Weighted cluster bounds for the Hubbard model with exchange on the two-leg ladder at n = 1

Spin-½ electrons move on an infinite one-dimensional lattice with sites A and B in each cell. Each cell's bonds, with the far end's cell offset in brackets, are of two types:
  α (legs): A–A(1), B–B(1), with t = 1, J = −0.4
  β (rungs): A–B, with t = 2, J = −1.6
Each site has three bonds.

  H = Σ_bonds [−t T_ij + J S_i·S_j] + Σ_sites (U/2) q_i²,

with T_ij = Σ_σ (c†_iσ c_jσ + h.c.), q_i = n_i − 1 and S_i the spin at i. Here U = 16. There is n = 1 electron per site, and e is the ground-state energy per site. How well do clusters of 2 to 8 sites bound e from below?

Bounds are rounded outwards (lower ones down, upper ones up), and levels are rounded down unless marked “about”; a tiny safety margin can shift even round values. Gaps and percentages come from the printed numbers.

Single bonds. Sharing each site's terms equally among its bonds writes H as a sum of two-site operators h.
  α, 2 per cell: h = −T_12 − 0.4 S_1·S_2 + (8/3)(q_1² + q_2²). Its covalent and even ionic singlets form [[0.3, −2], [−2, 16/3]]. With N = 0 to 4 electrons the lowest levels are 16/3, 5/3, −0.3980, 5/3 and 16/3.
  β, 1 per cell: h = −2 T_12 − 1.6 S_1·S_2 + (8/3)(q_1² + q_2²). Its covalent and even ionic singlets form [[1.2, −4], [−4, 16/3]]. The levels are 16/3, 2/3, −1.2357, 2/3 and 16/3.
The minima add, so e ≥ [2 × (−0.398) − 1.2357]/2 ≥ −1.0159.

Upper bounds come from trial states. Uncorrelated sites, filled at random so as to minimize just the on-site terms, have energy 0. A Hartree–Fock state (local spins up to 0.50, a net spin of 0.50 per site) gives e ≤ −0.299999. A matrix-product state of bond dimension 1 gives e ≤ −0.299999, with Sᶻ = 1 per cell. A gap is the distance from a lower bound to −0.299999, relative to the energy 0.299999 gained over the uncorrelated sites.

Anderson's clusters. Averaging a ground state over the lattice's symmetries keeps its energy and gives equivalent terms equal means. All sites are equivalent. So if a cluster operator h has the same total coefficient, for each type of term, as one cell of H, then 2e = ⟨h⟩, which is at least the lowest level λ of h over all sectors of particle number and Sᶻ. Particle–hole symmetry makes a chemical potential unnecessary. A cluster's means refer to the lowest state of h, or to a mixture if there are several. The table gives the lower bound on e when each total is shared equally, and when the shares are optimized. Sites are named by position, so B1 is site B of cell 1.
row | sites | shape | bonds | largest sector | equal weights | optimized | gap | seconds
(a) | A0 B0 A1 | path | 1α 1β | 9 | −0.591801 | −0.406984 | 36% | <0.1
(b) | A0 B0 A1 B1 | 4-ring | 2α 2β | 36 | −0.353005 | −0.353005 | 18% | <0.1
(c) | A0 A1 B1 A2 | star | 2α 1β | 36 | −0.479695 | −0.300001 | 0.00067% | <0.1
(d) | A0 B0 A1 B1 A2 | 4-ring, one dangling site | 3α 2β | 100 | −0.302838 | −0.300001 | 0.00067% | 0.2
(e) | A0 B0 A1 B1 A2 B2 | two 4-rings | 4α 3β | 400 | −0.300001 | −0.300001 | 0.00067% | 0.2
(f) | A0 B0 A1 B1 A2 B2 A3 | two 4-rings, one dangling site | 5α 3β | 1225 | −0.300001 | −0.300001 | 0.00067% | 1
(g) | A0 B0 A1 B1 A2 B2 A3 B3 | three 4-rings | 6α 4β | 4900 | −0.300001 | −0.300001 | 0.00067% | 3
At equal size, optimized (c) beats (b) despite having fewer bonds.

Number the sites as listed, from 1. Row (a) has bonds α 13, β 12. Its optimized weights round to
  h = −2 T_13 − 2 T_12 − 0.8 S_1·S_3 − 1.6 S_1·S_2 + 11.62 q_1² − 0.02 q_2² + 4.4 q_3².
With 0, 1, 2, … electrons the lowest levels are about 16.00, 3.56, −0.817, −0.814, −0.817, 3.56, 16.00. The proved minimum gives e ≥ −0.816670/2 = −0.408335. A separate certificate, not shown, has less rounded coefficients, and its own minimum over all particle numbers gives −0.406984.

Row (c) has bonds α 12 24, β 23. In its certificate, h is the sum over rows of the coefficient times the average of the operators.
operators | equal share | mean at equal shares (uncertified) | optimized coefficient, rounded
q_i², total 16:
  q_1², q_4² | 1/2 | 0.03 | 3.357
  q_2² | 1/4 | 0.20 | 9.709
  q_3² | 1/4 | 0.17 | 2.934
The terms that leave no choice add −2(T_12 + T_24)/2 − 2 T_23 − 0.8(S_1·S_2 + S_2·S_4)/2 − 1.6 S_2·S_3.
The levels are about 16.00, 5.53, 2.65, 0.78, −0.600, 0.78, 2.65, 5.53, 16.00. The proved minimum gives e ≥ −0.600001/2 ≥ −0.300001. Equal weights let ⟨q_2²⟩ exceed ⟨q_1²⟩ by 0.17, and the optimum brings both to about 0.00.

Reweighting (c) gains 0.179694, or 99.999% of its gap at equal weights.

Result: −0.300001 ≤ e ≤ −0.299999, so the bounds meet to within a few units of the last digit. The lower bound comes from row (c), as worked above.